Spectral gap of a quantum graph with eleven vertices and 18 wires

The wires are AD, BH, CE, GI of length 1; AB, AH, BC, GH of length 2; CD, EF, EG, HI of length 3; AC, CF, DF, EJ, IJ, JK of length 4. The Hamiltonian is −d²/dx², with ψ continuous and outgoing slopes that add up to zero at each vertex, so λ₁ = 0. Bound the gap λ₂. Does deleting a wire raise it or lower it?

Bounds are rounded outwards (lower ones down, upper ones up). Percentages and ratios come from the printed bounds.

Cutting JK disconnects the graph, so rearrangement compares it only with an interval of the same length 48 (Nicaise): λ₂ ≥ π²/2304 ≥ 0.00428.

From above, take ψ linear on each wire, with A = −3, B = −2, C = −2, D = −3, E = −1, F = −3, G = 0, H = −1, I = 1, J = 7, K = 12.

wire | ℓ | ∫ψ′² | ∫ψ | ∫ψ²
AB | 2 | 1/2 | −5 | 38/3
AC | 4 | 1/4 | −10 | 76/3
AD | 1 | 0 | −3 | 9
AH | 2 | 2 | −4 | 26/3
BC | 2 | 0 | −4 | 8
BH | 1 | 1 | −3/2 | 7/3
CD | 3 | 1/3 | −15/2 | 19
CE | 1 | 1 | −3/2 | 7/3
CF | 4 | 1/4 | −10 | 76/3
DF | 4 | 0 | −12 | 36
EF | 3 | 4/3 | −6 | 13
EG | 3 | 1/3 | −3/2 | 1
EJ | 4 | 16 | 12 | 172/3
GH | 2 | 1/2 | −1 | 2/3
GI | 1 | 1 | 1/2 | 1/3
HI | 3 | 4/3 | 0 | 1
IJ | 4 | 9 | 16 | 76
JK | 4 | 25/4 | 38 | 1108/3
all | 48 | 493/12 | −1/2 | 2002/3

With its mean removed, λ₂ ≤ (493/12)/(2002/3 − (−1/2)²/48) = 7888/128127 ≤ 0.06157.

On all such functions, ∫ψ′² − 0.057∫ψ² has the diagonal (2.079, 1.905, 2.067, 1.431, 1.708, 0.6243, 1.719, 2.181, 1.431, 0.522, 0.174) and the off-diagonals −1.0095 for ℓ = 1, −0.519 for ℓ = 2, −0.3618 for ℓ = 3 and −0.288 for ℓ = 4. Of its pivots 2.08, 1.78, 1.83, 0.718, 1.01, −0.098, 2.22, 5.13, 0.969, 0.516, 0.013, one is negative, so these functions' gap exceeds 0.057. The rest of a general ψ vanishes at the vertices, adds its energy without a cross term, and costs at least π²/16. By Cauchy–Schwarz, 1/λ₂ ≤ 1/0.057 + 16/π², so λ₂ ≥ 0.05217. Dividing the wires into equal elements, the same two arguments give:

length | nodes | lower | upper | width/upper | time
1 | 41 | 0.05582 | 0.05615 | 0.59% | 3 ms
1/2 | 89 | 0.055868 | 0.055948 | 0.14% | 7 ms
1/4 | 185 | 0.055878 | 0.055899 | 0.038% | 40 ms
1/8 | 377 | 0.0558813 | 0.0558864 | 0.0091% | 0.1 s

On a wire of length ℓ, a solution of energy k² is fixed by its end values, which allows an exact count. The number of levels below k² is Σ⌊kℓ/π⌋ plus the number of negative Gaussian pivots of the vertex matrix with diagonal Σ cot kℓ and off-diagonals −1/sin kℓ.

Here every kℓ is below π, so only the pivots count.

k | pivots, A to K | count
0.23639 | 8.78, 7.51, 7.71, 3.01, 4.20, −0.570, 8.77, 18.2, 3.96, 2.11, 4.7×10⁻⁵ | 1
0.2364 | 8.78, 7.51, 7.71, 3.01, 4.20, −0.570, 8.77, 18.1, 3.96, 2.11, −6.2×10⁻⁵ | 2

The count alone gives 0.0558802 ≤ λ₂ ≤ 0.0558850, and its lower bound is 13 times the first one. The elements' best lower bound is sharper, so in all 0.0558813 ≤ λ₂ ≤ 0.0558850.

Deleting a wire removes both a connection and some length. The same count is repeated for each wire that lies on a loop.

deleted | trial ψ at its vertices | new λ₂ ≥ | new λ₂ ≤ | change of midpoint
EJ | −1, 7 | 0.032418 | 0.032419 | −42%
IJ | 1, 7 | 0.038898 | 0.038900 | −30%
AH | −3, −1 | 0.054200 | 0.054201 | −3.0%
EF | −1, −3 | 0.052664 | 0.052665 | −5.8%
HI | −1, 1 | 0.051496 | 0.051497 | −7.8%
AB | −3, −2 | 0.056277 | 0.056279 | +0.71%
AC | −3, −2 | 0.057909 | 0.057910 | +3.6%
BH | −2, −1 | 0.053659 | 0.053660 | −4.0%
CD | −2, −3 | 0.057188 | 0.057190 | +2.3%
CE | −2, −1 | 0.044908 | 0.044909 | −20%
CF | −2, −3 | 0.058006 | 0.058007 | +3.8%
EG | −1, 0 | 0.055205 | 0.055206 | −1.2%
GH | 0, −1 | 0.052836 | 0.052837 | −5.5%
GI | 0, 1 | 0.049417 | 0.049418 | −12%
AD | −3, −3 | 0.055163 | 0.055164 | −1.3%
BC | −2, −2 | 0.056542 | 0.056544 | +1.2%
DF | −3, −3 | 0.058782 | 0.058783 | +5.2%

Among these, the largest rise is 5.2%, for DF, and the largest fall is 42%, for EJ.